How low can the lattice energy of rigid-ion Ag₂CaF₄ be, over all crystal structures?

Ions are modelled as classical hard spheres with central point charges: Ag⁺ of radius 1.15 Å, Ca²⁺ of radius 1 Å and F⁻ of radius 1.35 Å. Two ions that don't overlap have the energy Z_i Z_j/r, with r in Å, so the unit is e²/(4πε₀ Å), about 14.4 eV. The radii only define a model, which needn't reproduce a real compound. Bound E₀, the infimum of the Ewald energy per formula unit over all periodic arrangements with the composition Ag₂CaF₄, at any density and with any cell.

Bounds are rounded outwards (lower ones down, upper ones up), and the separate crystals' energies up. Gaps come from the printed bounds, as does the final percentage saved, which is rounded up.

Onsager spreads each charge over its ion's surface. By Newton's theorem no pair energy changes, and the total with the self-energies Z²/(2R) is a nonnegative field energy. So E₀ ≥ −(2/1.15 + 4/1 + 4/1.35)/2 ≈ −(1.7391 + 4 + 2.963)/2 ≥ −4.352. Shells of like sign may overlap, since that only lowers their repulsion. So the cations' shells can grow by δ if the anions' shrink by δ. The best δ solves 2/(1.15 + δ)² + 4/(1 + δ)² = 4/(1.35 − δ)², and δ = 0.27 gives E₀ ≥ −(2/1.42 + 4/1.27 + 4/1.08)/2 ≈ −(1.4085 + 3.1496 + 3.7037)/2 ≥ −4.131.

The contact distances are Ag–Ag 2.3, Ag–Ca 2.15, Ag–F 2.5, Ca–Ca 2, Ca–F 2.35, F–F 2.7, and the radius ratios are 0.85 and 0.74. Each structure type (or its antitype) below has its free parameters tuned within a range and is shrunk until ions touch. Only the nearest shells are listed.
type | F around Ag | F around Ca | touching, to 0.5% | volume (Å³) | E, at most
spinel | 6 at 2.50, 2 at 4.33 | 4 at 2.35, 12 at 4.29 | Ag–F, Ca–F | 136 | −3.286
K₂NiF₄ (c/a = 2.88) | 1 at 2.50, 4 at 3.03 | 6 at 2.35, 16 at 5.25–5.26 | Ag–F, Ca–F | 149 | −3.255
The first is Fd-3m (origin choice 1) with a = 10.28, Ca at (0, 0, 0), Ag at (5/8, 5/8, 5/8), F at (0.382, 0.382, 0.382). Separate crystals, 2 AgF (CsCl type, −0.705 each) + CaF₂ (fluorite type, −2.144), give −3.554, which is lower.
The spinel type lies 0.845 above the better smearing bound. No shells overlap in it, so all of that is field energy.

More generally, replace each pair energy by a smooth h_ij(r) that is no larger beyond contact. If the matrix of Fourier transforms ĥ_ij(k) is positive semidefinite, the sum of h over all pairs and self-pairs is a sum of squares over k, so E₀ ≥ −[2h_AgAg(0) + h_CaCa(0) + 4h_FF(0)]/2. A semidefinite program takes h_ij as a Gaussian-smoothed pair energy plus a polynomial in r² times a Gaussian, and interval arithmetic verifies it. Its dual is the relaxed optimum, a set of neighbour shells (uncertified, and counted only above 0.02 neighbours) that no crystal need have. Gaps are relative to the best lattice energy found.
method | F touching Ag | F touching Ca | h_AgAg(0), h_CaCa(0), h_FF(0) | lower bound | gap | seconds (per Gaussian width)
ionic radii | – | – | 0.870, 4.000, 0.741 | −4.352 | 22% | –
shifted radii | – | – | 0.704, 3.150, 0.926 | −4.131 | 16% | –
degree 3 | 5.98 | 14.1 | 0.658, 2.937, 0.815 | −3.757 | 5.7% | 1.5
degree 7 | 5.7 | 12.6 | 0.63747, 2.84414, 0.81774 | −3.696 | 4.0% | 1.4
degree 15 | 5.7 | 12.5 | 0.635, 2.833, 0.819 | −3.690 | 3.8% | 2.9
degree 23 | 5.7 | 12.4 | 0.6346, 2.8326, 0.8190 | −3.689 | 3.8% | 5.4
So −3.689 ≤ E₀ ≤ −3.554.

nearest shells | relaxed optimum | spinel type
Ag around Ag | 0.36 at 3.64, 4.71 at 5.01 | 6 at 3.63, 12 at 6.29
Ca around Ag | 4.86 at 3.45, 2 at 4.84 | 6 at 4.26, 8 at 6.68
F around Ag | 5.7 at 2.50, 15.9 at 4.69 | 6 at 2.50, 2 at 4.33
Ca around Ca | 6.89 at 3.27, 7.5 at 4.67 | 4 at 4.45, 12 at 7.27
F around Ca | 12.4 at 2.35, 35 at 4.51 | 4 at 2.35, 12 at 4.29
F around F | 9.5 at 2.84, 17.2 at 4.33 | 3 at 3.43, 6 at 3.64
Without the hard cores between like charges, the gap grows by less than a hundredth of itself.

So forming Ag₂CaF₄ from the separate crystals above can save at most 3.8% of their lattice energy.